A particle in a polyomino of 22 squares

· · · · · A ·
· B C D E F G
· · H I J K L
M N O P Q R ·
S · T · · U V

A to V are unit squares. Bound the lowest eigenvalue λ of the continuum −∇² in the lettered region, with ψ = 0 on its walls. How is the kinetic energy shared between the directions?

Bounds, including the ranges in percent, are rounded outwards (lower ones down, upper ones up). Gaps and those ranges come from the printed bounds.

Enlarging the region lowers λ, so the enclosing 7×5 box gives λ ≥ π²(1/49 + 1/25) ≥ 0.5962. Rounding it into a disc of the same area 22 also lowers it (Faber–Krahn), so λ ≥ 2.4048²π/22 ≥ 0.8258. Along a wall-to-wall chord of length ℓ, the kinetic energy is at least π²/ℓ² per unit probability. Summed over the axis-parallel chords through a point, 1/ℓ² is 1/36 + 1/25 = 61/900 in F and R; 1/25 + 1/25 = 2/25 in K; 1/36 + 1/16 = 13/144 in C and O; 1/25 + 1/16 = 41/400 in H; 1/36 + 1/9 = 5/36 in D, E, P and Q; 1/25 + 1/9 = 34/225 in I and J; and no less in A, B, G, L, M, N, S, T, U and V. So λ ≥ 61π²/900 ≥ 0.6689.

The inscribed 4×3 rectangle CDEFHIJKOPQR gives λ ≤ 25π²/144 ≤ 1.714. A better trial state mixes the normalized ground states of two rectangles, each extended by zero: u₁ on CDEFHIJKOPQR (4×3, level 1.714) and u₂ on CDEFGHIJKL (5×2, level 2.863). Where they overlap, (∫uᵢuⱼ, ∫∇uᵢ·∇uⱼ) is (0.753, 1.13) for u₁u₂. These are rounded to the safe side, and ψ = 20u₁ + 3u₂ has ∫ψ² ≥ 499.36 and ∫|∇ψ|² ≤ 846.967, so λ ≤ 1.697.

Hersch's method gives each shared edge its own number p, and adds p∫ψ² over that edge to the energy on one side and −p∫ψ² on the other, which changes nothing in total. Each square then separates into intervals with these Robin coefficients at their ends (∞ at walls), and λ is at least the lowest square's level. The table gives each interval's two coefficients and its ground state, with rounded constants and coordinates measured within the square, and adds up the exact levels, each rounded down.

square | x ends: ground state | y ends: ground state | level ≥
A | (∞, ∞): sin(πx) | (−2.91, ∞): sinh(2.89(1−y)) | 9.869 − 8.365 = 1.504
B | (∞, −2.91): sinh(2.89x) | (∞, ∞): sin(πy) | −8.365 + 9.869 = 1.504
C | (2.91, −0.77): sinh(0.243x + 0.084) | (−0.42, ∞): sin(1.25(1−y)) | −0.059 + 1.551 = 1.492
D | (0.77, −0.12): cos(0.675x − 0.85) | (−0.63, ∞): sin(1.02(1−y)) | 0.455 + 1.031 = 1.486
E | (0.12, 0.06): cos(0.420x − 0.28) | (−0.52, ∞): sin(1.14(1−y)) | 0.176 + 1.309 = 1.485
F | (−0.06, 1.14): cos(0.857x + 0.070) | (−0.38, 2.91): sin(0.868(1−y) + 0.29) | 0.733 + 0.753 = 1.486
G | (−1.14, ∞): sinh(0.657(1−x)) | (−0.25, ∞): sin(1.39(1−y)) | −0.432 + 1.941 = 1.509
H | (∞, −0.71): sin(0.906x) | (0.29, 0.42): cos(0.816y − 0.34) | 0.821 + 0.666 = 1.487
I | (0.71, −0.13): cos(0.638x − 0.84) | (0.56, 0.63): cos(1.04y − 0.49) | 0.406 + 1.079 = 1.485
J | (0.13, 0.38): cos(0.690x − 0.19) | (0.58, 0.52): cos(1.00y − 0.52) | 0.475 + 1.005 = 1.480
K | (−0.38, 1.44): sin(0.613(1−x) + 0.40) | (0.9, 0.38): cos(1.05y − 0.71) | 0.376 + 1.109 = 1.485
L | (−1.44, ∞): sinh(1.20(1−x)) | (∞, 0.25): sin(1.72y) | −1.442 + 2.942 = 1.500
M | (∞, −2.18): sinh(2.12x) | (2.91, ∞): sin(2.44(1−y)) | −4.486 + 5.969 = 1.483
N | (2.18, −2.89): cosh(2.89x + 0.98) | (∞, ∞): sin(πy) | −8.367 + 9.869 = 1.502
O | (2.89, −0.47): sin(0.760x + 0.26) | (2.91, −0.29): sin(0.959y + 0.32) | 0.577 + 0.919 = 1.496
P | (0.47, −0.11): cos(0.524x − 0.73) | (∞, −0.56): sin(1.10y) | 0.274 + 1.209 = 1.483
Q | (0.11, 0.23): cos(0.572x − 0.19) | (∞, −0.58): sin(1.08y) | 0.327 + 1.159 = 1.486
R | (−0.23, ∞): sin(1.41(1−x)) | (2.18, −0.9): sinh(0.695y + 0.33) | 1.985 − 0.483 = 1.502
S | (∞, ∞): sin(πx) | (∞, −2.91): sinh(2.89y) | 9.869 − 8.365 = 1.504
T | (∞, ∞): sin(πx) | (∞, −2.91): sinh(2.89y) | 9.869 − 8.365 = 1.504
U | (∞, 2.91): sin(2.44x) | (∞, −2.18): sinh(2.12y) | 5.969 − 4.486 = 1.483
V | (−2.91, ∞): sinh(2.89(1−x)) | (∞, ∞): sin(πy) | −8.365 + 9.869 = 1.504

Hence λ ≥ 1.480, set by J. Subdividing tightens this. Each row below uses the optimal p on its grid for the lower bound, and Rayleigh–Ritz with piecewise biquadratic functions for the upper one. Graded parts grow as 1:3:5:… from both ends.

parts per side | numbers p | functions | lower | upper | gap/upper | time
1 | 28 | 57 | 1.486 | 1.563 | 4.9% | 9 ms
2 equal | 144 | 289 | 1.511 | 1.554 | 2.8% | 20 ms
4 equal | 640 | 1281 | 1.529 | 1.550 | 1.4% | 70 ms
8 equal | 2688 | 5377 | 1.5394 | 1.5483 | 0.57% | 0.3 s
8 graded | 2688 | 5377 | 1.5432 | 1.5476 | 0.28% | 0.3 s
16 graded | 11008 | 22017 | 1.5461 | 1.5474 | 0.084% | 1.2 s

The certificate's 1.480 closes 91% of the gap between Faber–Krahn's 0.8258 and the upper bound 1.5474.

Let T be the ground state's kinetic energy along the x axis. Multiplying that term by t is the same as dividing lengths along the axis by √t, and the new level is at most 1.5474 + (t − 1)T.

t | lower | upper | hence
0.25 | 1.1296 | 1.1319 | T ≤ 0.558
0.64 | 1.3665 | 1.3685 | T ≤ 0.503
0.81 | 1.4527 | 1.4548 | T ≤ 0.499
1.21 | 1.6444 | 1.6468 | T ≥ 0.461
1.44 | 1.7504 | 1.7529 | T ≥ 0.461
4 | 2.8453 | 2.8497 | T ≥ 0.432

With 1.5461 ≤ λ ≤ 1.5474, T is 29% to 33% of λ along x (the best trial state has 31.0%).